At which order in the interaction does each density-matrix bound fail? Ammonia oxide (H₃NO), (8e, 8o)

The model geometry is C3v, with these bond lengths in Å: N–O 1.31; each N–H 1.05. Angle: H1–N–H2 103°. H is the Coulomb Hamiltonian of 8 electrons in the 8 active orbitals of a ¹A′ CASSCF/cc-pVDZ solution, with 5 inner orbitals (4 a′, 1 a″) kept full. The orbitals listed are the canonical Hartree–Fock orbitals of this H. This finite model is defined by its integrals in double precision, and its lower bounds say nothing about the continuum.

Orbitals (Cs labels; main atomic weights):
1 (a′): σ(N–O, N–H); N 2s 58%, H 1s 29%
2 (a′): σ(N–H1); N 2p 61%, H1 1s 26%
3 (a″): σ(N–H2, N–H3); N 2p 61%, H2/H3 1s 38%
4 (a′): σ(N–O); N 2p 49%, O 2p 41%
5 (a′): σ*(N–O, N–H); H 1s 49%, N 2s 34%
6 (a′): σ*(N–H1); H1 1s 37%, N 2p 32%, non-valence 10%
7 (a″): σ*(N–H2, N–H3); H2/H3 1s 56%, N 2p 32%, non-valence 10%
8 (a′): σ*(N–O); O 2p 38%, N 2p 34%, non-valence 12%

The determinant Φ with occupations |22220000⟩ lies at −130.9452 hartree. E is H's lowest singlet eigenvalue, in millihartree (mEh) from there, and −E will be called the correlation energy. Now let F be Φ's Fock operator and H(λ) = F + λ(H − F), with integrals again in double precision. E(λ) is its lowest singlet eigenvalue minus ⟨Φ|H(λ)|Φ⟩. How do the lower bounds on E(λ)/λ² depend on λ?

Energy bounds are rounded outwards (lower ones down, upper ones up). The gaps and percentages that follow come from the printed numbers.

⟨H⟩ is linear in the one- and two-electron density matrices (the moments), so its minimum under conditions that every state obeys is a lower bound, here certified in interval arithmetic. The minimizing moments are called the optimum. With annihilators a, occupations n = a†a and their total N, ⟨B†B⟩ ≥ 0 for any linear combination B of monomials aa (D), a†a† (Q) or a†a (G). For aaa (T1) or a†aa (T2), the three-electron terms cancel in ⟨B†B + BB†⟩ ≥ 0. The moments are spin-invariant, and obey the sum rules ⟨X(N − 8)⟩ = ⟨XS_z⟩ = 0 for X = 1 or a†a.

The orbital energies are −1218, −703, −703, −680, 632, 660, 660, 787 mEh. As λ → 0, E/λ² tends to the MP2 energy. In it, moving electrons i,j → a,b gives −c(x² + y² − xy)/Δ, with the repulsion integrals x = (i,a|j,b) and y = (i,b|j,a), the rise Δ in orbital energies, and c = 1, 2 or 4 orderings of the indices. The largest terms are:
2,3 → 6,7: (2,6|3,7) = 100 and (2,7|3,6) = 25, so −4×(100² + 25² − 100×25)/2726 = −11.9
4,4 → 8,8: (4,8|4,8) = 183, so −183²/2934 = −11.4
1,3 → 5,7: (1,5|3,7) = 105 and (1,7|3,5) = 45, so −4×(105² + 45² − 105×45)/3213 = −10.4
1,2 → 5,6: (1,5|2,6) = 105 and (1,6|2,5) = 45, so −4×(105² + 45² − 105×45)/3213 = −10.4
3,4 → 7,8: (3,7|4,8) = −87 and (3,8|4,7) = −17, so −4×(87² + 17² − 87×17)/2830 = −9.0
2,4 → 6,8: (2,6|4,8) = −87 and (2,8|4,6) = −17, so −4×(87² + 17² − 87×17)/2830 = −9.0
1,4 → 5,8: (1,5|4,8) = −95 and (1,8|4,5) = −33, so −4×(95² + 33² − 95×33)/3317 = −8.4
From unrounded integrals, all terms add up to −99.44 (uncertified).

Bounds on E/λ², from above by the numerically exact full-CI state Ψ, with each gap as a share of that correlation energy. Pauli caps each spin orbital at one electron, and – was not solved.
λ | weight of Φ | upper | D+Pauli | DQ | DG | DQG | DQG+T1 | DQG+T1+T2
1/32 | 0.99997 | −99.731 | −45798 (45822%) | −588 (490%) | −111.72 (12%) | −108.19 (8.5%) | −101.650 (1.9%) | –
1/16 | 0.99987 | −100.036 | −23213 (23105%) | −591 (491%) | −112.18 (12%) | −108.62 (8.6%) | −101.959 (1.9%) | –
1/8 | 0.9995 | −100.6752 | −11921 (11741%) | −597 (493%) | −113.12 (12%) | −109.53 (8.8%) | −102.615 (1.9%) | −100.6766 (0.0014%)
1/4 | 0.9978 | −102.0827 | −6282 (6054%) | −611 (499%) | −115.20 (13%) | −111.54 (9.3%) | −104.09 (2.0%) | −102.0908 (0.0079%)
1/2 | 0.9904 | −105.4979 | −3497 (3215%) | −643 (509%) | −120.15 (14%) | −116.41 (10%) | −107.80 (2.2%) | −105.5487 (0.048%)
1 | 0.953 | −115.776 | −2226 (1823%) | −749 (547%) | −134.41 (16%) | −130.76 (13%) | −119.60 (3.3%) | −116.144 (0.32%)
2 | 0.468 | −181.92 | −1831 (906%) | −1487 (717%) | −206.4 (13%) | −202.7 (11%) | −191.47 (5.2%) | −185.30 (1.9%)
−1/2 | 0.9921 | −95.8594 | −5640 (5784%) | −547 (471%) | −106.02 (11%) | −102.98 (7.4%) | −98.04 (2.3%) | −95.8926 (0.035%)
−1 | 0.969 | −94.014 | −3222 (3327%) | −526 (459%) | −103.64 (10%) | −100.94 (7.4%) | −97.09 (3.3%) | −94.241 (0.24%)
seconds at λ = 1 | – | – | 0.2 | 0.2 | 0.3 | 0.4 | 0.9 | 5.9

If a gap in E goes as λᵖ, then doubling λ multiplies the gap in E/λ² by 2ᵖ⁻².
conditions | λ | p
D+Pauli | 1/32 to 1/16 | 2 + log₂(23112.964/45698.269) = 1.0
DQ | 1/32 to 1/16 | 2 + log₂(490.964/488.269) = 2.0
DG | 1/32 to 1/16 | 2 + log₂(12.144/11.989) = 2.0
DQG | 1/32 to 1/16 | 2 + log₂(8.584/8.459) = 2.0
DQG+T1 | 1/32 to 1/16 | 2 + log₂(1.923/1.919) = 2.0
DQG+T1+T2 | 1/4 to 1/2 | 2 + log₂(0.0508/0.0081) = 4.6
To judge by these couplings: D+Pauli fails already at first order; DQ, DG, DQG and DQG+T1 get the second-order (MP2) term wrong; DQG+T1+T2 has an error that falls much faster than λ².

An eigenvalue is the least value of a condition's mean square over B with coefficients of norm 1. These are uncertified, like the moments below (– if above −10⁻⁵).
λ | 1/8 | 1/4 | 1/2 | 1 | 2 | −1/2 | −1
G at the DQ optimum | −0.035 | −0.13 | −0.47 | −1.5 | −3.0 | −0.34 | −0.87
T1 at the DQG optimum | −0.00008 | −0.00034 | −0.0016 | −0.0084 | −0.068 | −0.00073 | −0.0019
T2 at the DQG optimum | −0.00013 | −0.00059 | −0.0028 | −0.015 | −0.098 | −0.0013 | −0.0035

At λ = 1/4, the DQ optimum violates G, for example on orbitals 5 [σ*(N–O, N–H)] and 6 [σ*(N–H1)]. Take B₁ = a†₅↑a₆↓ and B₂ = a†₆↑a₅↓.
rounded mean of | Ψ | DQ
B₁†B₁ = (1−n₅↑)n₆↓ = n₆↓ − n₅↑n₆↓ | 0.0005 | −0.0003
B₂†B₂ = n₅↓(1−n₆↑) = n₅↓ − n₅↓n₆↑ | 0.0004 | −0.0003
B₁†B₂ = a†₆↓a₅↑a†₆↑a₅↓ = −a†₆↑a†₆↓a₅↓a₅↑ | −0.0001 | −0.0019
The last column's −0.0003 for B₁ is already impossible, and the cross term makes it worse. For B = B₁ + B₂, ⟨B†B⟩ = −0.0003 − 0.0003 − 2×0.0019 = −0.0044, against 0.0007 in Ψ.

At λ = 1/4, the DQG optimum violates T1, for example on orbitals 1 [σ(N–O, N–H)], 4 [σ(N–O)] and 8 [σ*(N–O)]. Take B₁ = a₄↑a₁↓a₁↑ and B₂ = a₈↓a₈↑a₄↑ (braces are anticommutators).
rounded mean of | Ψ | DQG
{B₁†, B₁} = n₁↑n₁↓n₄↑ + (1−n₁↑)(1−n₁↓)(1−n₄↑) = 1 − n₁↑ − n₁↓ − n₄↑ + n₁↑n₁↓ + n₁↑n₄↑ + n₁↓n₄↑ | 0.99878 | 0.99917
{B₂†, B₂} = n₄↑n₈↑n₈↓ + (1−n₄↑)(1−n₈↑)(1−n₈↓) | 0.00006 | 0.00001
{B₁†, B₂} = [n₄↑ + (1−n₄↑)]a†₁↑a†₁↓a₈↓a₈↑ = a†₁↑a†₁↓a₈↓a₈↑ | −0.00299 | −0.00916
In the last column the cross term's size exceeds the Cauchy–Schwarz limit √(0.99917×0.00001) = 0.00316. For B = B₁ + 68B₂, ⟨B†B + BB†⟩ = 0.99917 + 4624×0.00001 − 136×0.00916 = −0.20035, against 0.86958 in Ψ.

At λ = 2, the DQ optimum violates G, for example on orbitals 2 [σ(N–H1)] and 6 [σ*(N–H1)]. For B = a†₂↑a₆↑, B†B = (1−n₂↑)n₆↑ = n₆↑ − n₂↑n₆↑ has the mean 0.121 in Ψ, but −1.000 in that optimum.

At λ = 2, the DQG optimum violates T1, for example on orbitals 2 [σ(N–H1)], 5 [σ*(N–O, N–H)] and 6 [σ*(N–H1)]. Take B₁ = a₆↑a₅↓a₅↑ and B₂ = a₆↑a₂↓a₂↑.
rounded mean of | Ψ | DQG
{B₁†, B₁} = n₅↑n₅↓n₆↑ + (1−n₅↑)(1−n₅↓)(1−n₆↑) = 1 − n₅↑ − n₅↓ − n₆↑ + n₅↑n₅↓ + n₅↑n₆↑ + n₅↓n₆↑ | 0.669 | 0.747
{B₂†, B₂} = n₂↑n₂↓n₆↑ + (1−n₂↑)(1−n₂↓)(1−n₆↑) | 0.005 | 0.003
{B₁†, B₂} = [n₆↑ + (1−n₆↑)]a†₅↑a†₅↓a₂↓a₂↑ = a†₅↑a†₅↓a₂↓a₂↑ | −0.043 | −0.119
In the last column the cross term's size exceeds the Cauchy–Schwarz limit √(0.747×0.003) = 0.047. For B = B₁ + 5B₂, ⟨B†B + BB†⟩ = 0.747 + 25×0.003 − 10×0.119 = −0.368, against 0.364 in Ψ.

At λ = −1, the DG optimum violates Q, for example on orbitals 2 [σ(N–H1)], 4 [σ(N–O)] and 8 [σ*(N–O)]. Take B₁ = a†₈↑a†₈↓, B₂ = a†₄↑a†₄↓ and B₃ = a†₂↑a†₂↓.
rounded mean of | Ψ | DG
B₁†B₁ = (1−n₈↑)(1−n₈↓) = 1 − n₈↑ − n₈↓ + n₈↑n₈↓ | 0.9867 | 0.9867
B₂†B₂ = (1−n₄↑)(1−n₄↓) = 1 − n₄↑ − n₄↓ + n₄↑n₄↓ | 0.0033 | 0.0034
B₃†B₃ = (1−n₂↑)(1−n₂↓) = 1 − n₂↑ − n₂↓ + n₂↑n₂↓ | 0.0029 | 0.0030
B₁†B₂ = a₈↓a₈↑a†₄↑a†₄↓ = a†₄↑a†₄↓a₈↓a₈↑ | 0.0541 | 0.0602
B₁†B₃ = a₈↓a₈↑a†₂↑a†₂↓ = a†₂↑a†₂↓a₈↓a₈↑ | 0.0050 | 0.0143
B₂†B₃ = a₄↓a₄↑a†₂↑a†₂↓ = a†₂↑a†₂↓a₄↓a₄↑ | 0.0008 | −0.0013
For B = B₁ − 11B₂ − 6B₃, the last column gives ⟨B†B⟩ = 0.9867 + 121×0.0034 + 36×0.0030 − 22×0.0602 − 12×0.0143 − 132×0.0013 = −0.1615, against 0.3458 in Ψ.

The DQ gap is 34 times the DG gap with repulsion (λ = 1), and 45 times it with attraction (λ = −1).